Gap of a valence-bond solid of spins 2, 3/2 and 5/2

An infinite chain repeats the sites A, B, C, of spins 2, 3/2, 5/2. H = Σhᵢ has P(7/2) on AB, P(3) + P(4) on BC and P(5/2) + P(7/2) + P(9/2) on CA, where P(J) projects two neighbours on total spin J. Bound the bulk gap Δ.

All bounds are rounded outwards (lower ones down, upper ones up). The percentage width comes from the printed bounds, as does the percentage after “at least”, which is rounded down.

The ground state Ω has n = 1, 2, 3 spin-½ singlets on AB, BC, CA, which caps J at 5/2, 2, 3/2, and is unique by the AKLT argument. With x = Sᵢ·Sᵢ₊₁:
AB: J = 1/2, 3/2, 5/2, 7/2 has x = −9/2, −3, −1/2, 3, so h = (2x + 9)(x + 3)(2x + 1)/630
BC: J = 1, 2, 3, 4 has x = −21/4, −13/4, −1/4, 15/4, so h = −(4x + 21)(4x + 13)(x − 5)/1260
CA: J = 1/2, 3/2, 5/2, 7/2, 9/2 has x = −7, −11/2, −3, 1/2, 5, so h = (x + 7)(2x + 11)(6x² − 41x + 75)/5040

Upper bounds. The single mode ΣuᵢSᵢᶻΩ is orthogonal to Ω. Sᵢᶻ raises a bond's total spin J by at most 1, so the bond costs K|uᵢ − uᵢ₊₁|², with K the product of the top J's probability, the mean squared matrix element and the first penalty. Correlations are ⟨SᵢᶻSⱼᶻ⟩ = (Sᵢ+1)(Sⱼ+1)/3 times −n/(n+2) for each bond between.
bond | J: probability | squared element | K | −n/(n+2)
AB | 1/2: 1/4, 3/2: 2/5, 5/2: 7/20 | 5/2 → 7/2: 8/21 | 2/15 | −1/3
BC | 1: 9/16, 2: 7/16 | 2 → 3: 32/45 | 14/45 | −1/2
CA | 1/2: 8/15, 3/2: 7/15 | 3/2 → 5/2: 6/5 | 14/25 | −3/5
For uᵢ = (−1)ⁱ a cell has energy 904/225 and squared norm 200/9, so Δ ≤ 113/625. Multiplying uᵢ by 2, 3, 1 on A, B, C changes these to 3004/225 and 689/9, so Δ ≤ 0.175. Optimizing a plane wave that alters Ω's matrix-product tensors on 1, 2, 3 sites (17, 72, 372 parameters, 0.5 s) gives Δ ≤ 0.175, 0.145, 0.1419 at a phase per cell of π. On 2 sites, waves with Sᶻ = 0, 1, 2 give 0.145, 0.145, 0.387.

On three sites the penalized spins of the two bonds overlap by 6j symbols. The lowest sectors of h₁ + h₂ with several states in which both bonds can be penalized:
sites | total spin | bond spins | overlaps | least nonzero level
ABC | 1 | 7/2 × 3 | [[1/√105]] | 105E² − 210E + 104 = 0, E = 0.9024
ABC | 2 | 7/2 × 3,4 | [[3√42/70,√10/70]] | (E − 1)(1225E² − 2450E + 1128) = 0, E = (35 − √97)/35
ABC | 3 | 7/2 × 3,4 | [[3√35/35,1/7]] | (E − 1)(245E² − 490E + 177) = 0, E = (35 − 2√85)/35
ABC | 4 | 7/2 × 3,4 | [[√231/21,√5/7]] | (E − 1)(147E² − 294E + 55) = 0, E = (21 − 2√69)/21
BCA | 1 | 3 × 5/2 | [[√3/5]] | 25E² − 50E + 22 = 0, E = (5 − √3)/5
BCA | 2 | 3,4 × 5/2,7/2 | [[13√14/70,3√42/70], [3√30/70,√10/70]] | 875E⁴ − 3500E³ + 4710E² − 2420E + 336 = 0, E = 0.2156
BCA | 3 | 3,4 × 5/2,7/2,9/2 | [[11√42/140,13√105/210,√210/84], [3√30/28,5√3/42,√6/84]] | (E − 1)(E − 2)(1225E² − 2450E + 1128) = 0, E = (35 − √97)/35
BCA | 4 | 3,4 × 5/2,7/2,9/2 | [[−√210/28,19√21/126,√330/36], [5√22/28,√55/14,1/√56]] | 1
CAB | 1 | 5/2 × 7/2 | [[1/√35]] | 35E² − 70E + 34 = 0, E = (35 − √35)/35
CAB | 2 | 5/2,7/2 × 7/2 | [[9√3/35], [4/35]] | (E − 1)(175E² − 350E + 138) = 0, E = (35 − √259)/35
CAB | 3 | 5/2,7/2,9/2 × 7/2 | [[9√30/70], [4√3/21], [√6/42]] | (E − 1)²(245E² − 490E + 96) = 0, E = (35 − √745)/35
CAB | 4 | 5/2,7/2,9/2 × 7/2 | [[√110/14], [4√11/21], [√70/42]] | 1
CAB | 5 | 7/2,9/2 × 7/2 | [[4√21/21], [√105/21]] | 1
Over all sectors, listed or not, the nonzero levels are at least 0.2088 on ABC; 0.2155 on BCA; 0.2201 on CAB. As H² ≥ Σ(hᵢ + hᵢ₊₁)² − Σhᵢ², and h² is at most its largest weight times h, H² ≥ γH holds with γ, set by BC, equal to 0.2088 + 0.2155 − 1, which is not positive.

Lower bounds. Let εₘ be the least nonzero level of m consecutive terms with open ends. Terms more than 1 apart commute, so their products are ≥ 0, and ‖h‖ ≤ 1. Squaring the block and adding its translates, as Knabe did, then gives Δ ≥ (mεₘ − 1)/(m − 1), which no length below makes positive. Gosset and Mozgunov's weights j(m + 1 − j) on the terms give (35/32)(ε₅ − 1/7) at m = 5. More flexibly, a semidefinite program makes Σᵢⱼhᵢhⱼ/(m − |i − j|) − γΣhᵢ/m + Y⊗1 − 1⊗Y ≥ 0 on the block, where Y acts on the excited states of m − 1 terms, within each total spin. Over all translates Y cancels and only distant products are missing, so H² ≥ γH and Δ ≥ γ.
m | largest matrix | εₘ ≥ | its total spin and sites | Gosset–Mozgunov | unknowns in Y | γ | seconds
2 | 4 | 0.2088 | 4, ABC | none | 6 | fails (≈ −0.57) | 0.05
3 | 17 | 0.1917 | 3/2, BCAB | none | 87 | 0.0313 | 0.3
4 | 72 | 0.1664 | 7/2, ABCAB | none | 1456 | 0.1336 | 2
5 | 262 | 0.1710 | 1, ABCABC | 0.0307 | – | not run | 0.7

What mattered at m = 4. Each version of that inequality is limited by a worst block state (uncertified), whose products at distance 0, 1, … add up to about the best γ, in units of its energy. With Y = 0 it has 14, 34, 36, 16% of its energy on successive terms, whereas Y forces equal shares, on average over where the block starts.
version | % of its energy in the leading parts of h | products by distance | γ
Y = 0 | CA(5/2): 33, BC(3): 32, AB(7/2): 30, CA(7/2): 3, the rest: 2 | 1.000, −1.200, 0.151, 0.002 | none
no products beyond distance 1 | AB(7/2): 32, BC(3): 31, CA(5/2): 30, CA(7/2): 4, the rest: 3 | 1.000, −1.141 | none
full | CA(5/2): 34, BC(3): 33, AB(7/2): 29, CA(7/2): 2, the rest: 2 | 1.000, −1.004, 0.133, 0.004 | 0.1336

So 0.1336 ≤ Δ ≤ 0.1419, a width of 5.8% of the upper bound. The bound from the best explicit u above is too high by at least 23%.